Stark shift of nitrosomethane at 80 kV/cm

Treat nitrosomethane (SMILES CN=O) as a rigid rotor with principal axes a, b and c, ignoring nuclear spin. Its calculated dipole (B3LYP/def2-SVPD) is 2.49 D along the a axis and 0.49 D along the b axis. With no angular momentum about the field, a state is a function of the field's direction n = (x, y, z) in the frame (a, b, c). In GHz, with its rounded rotational constants, a coupling of 0.5034 per D·kV/cm and L = −i n×∇ on the unit sphere,

H = 61.8 L_x² + 11.5 L_y² + 10.3 L_z² − 100x − 20y.

Bound its lowest eigenvalue E, and how well 80 kV/cm orients the dipole. All claims are about this model, not about experiment.

Bounds, including derived ones and any figure marked "at least", are rounded outwards (lower ones down, upper ones up), and the field term's minimum is rounded down. Gaps and percentages come from the printed bounds.

The field term alone gives E ≥ −101.981. To use the kinetic energy, take Barta's bound E ≥ min Hψ/ψ with ψ = exp(k·n). The linear part of this local energy is (21.8k_x − 100)x + (72.1k_y − 20)y, when k_z = 0, and the rest is −61.8(n×k)_x² − 11.5(n×k)_y² − 10.3(n×k)_z². Cancelling the linear part, with k ≈ (4.59, 0.277, 0), proves E ≥ −247, worse than before. The better choice k = (1.8, 0.19, 0) has

Hψ/ψ ≈ −60.76x − 6.301y − 0.372x² + 7.045xy − 33.372y² − 39.491z².

Add 39.5(x² + y² + z² − 1), which is zero, and complete the squares:

39.13(x + 0.09003y − 0.7764)² + 5.811(y − 0.0715)² + 0.00902z² − 63.117.

Done in exact fractions, this gives E ≥ −63.12.

From above, k = (2.1, 0.2, 0) has |⟨n⟩| = coth 2|k| − 1/(2|k|) = 0.763410, with |k| = 2.10950, and energy (0.763410/2.10950)(10.9·2.1² + 36.05·0.2² − 100·2.1 − 20·0.2). Hence E ≤ −59.52.

For a convergent ladder, keep the spherical harmonics up to J, and within the rest replace the field term by its minimum, about −101.981. That lowers H and leaves only shell J + 1 coupled; higher shells lie above 10.3(J + 2)(J + 3) − 101.981. At J = 0 the coupled levels solve E = −100²/[3(−80.2 − E)] − 20²/[3(−29.9 − E)], the rest of shell 1 lies at −28.7, and the bound is the least of all these.

J | lower | Ritz (upper) | gap/|E| | time
0 | −111 | 0 | 186% | 7 ms
1 | −81 | −48 | 55% | 6 ms
2 | −61.4 | −58.4 | 5.0% | 5 ms
3 | −59.75 | −59.63 | 0.20% | 6 ms
4 | −59.7060 | −59.7036 | 0.0040% | 7 ms
5 | −59.705361 | −59.705332 | 4.9×10⁻⁵% | 10 ms
6 | −59.705355 | −59.705354 | 1.7×10⁻⁶% | 10 ms

So the exponentials miss E by 5.7% from below and 0.31% from above, and the ladder passes them at J = 2 and J = 3. Second-order perturbation theory, −(100²/21.8 + 20²/72.1)/3 = −154.8, is too low by at least 95. Harmonic libration about the field, with quanta 45.83 and 52.35, gives half their sum less 101.981, or −52.89, too high by at least 6.8. Taken alone, the dipole along a gives [−58.960, −58.959] and the dipole along b gives [−1.8212, −1.8211]; their sum is too low by at least 1.0.

E is concave in the field, and its slope against the relative field is −√(100² + 20²)⟨cos⟩, for the angle between dipole and field. At 79.2 and 80.8 kV/cm it is at least −58.9303 and −60.4817, against at most −59.7053 midway. So (−58.9303 + 59.7053)/0.01 ≤ √(100² + 20²)⟨cos⟩ ≤ (−59.7053 + 60.4817)/0.01, and for nitrosomethane ⟨cos⟩ lies in [0.7599, 0.7614]. The last Ritz state has ⟨n⟩ = (0.761, 0.075, 0), uncertified, for a dipole along (0.981, 0.196, 0). The next eigenvalue of this H, 21.8 above E without a field, lies in [18.09303, 18.09305] by the last row's matrices, which is 77.7983 to 77.7985 above it.

Gaps and ratios use the printed bounds unless stated. Intermediate decimals and uncertified values are each rounded from full precision. The comparisons with E use the table's best bounds, which are tighter than the worked exponentials'.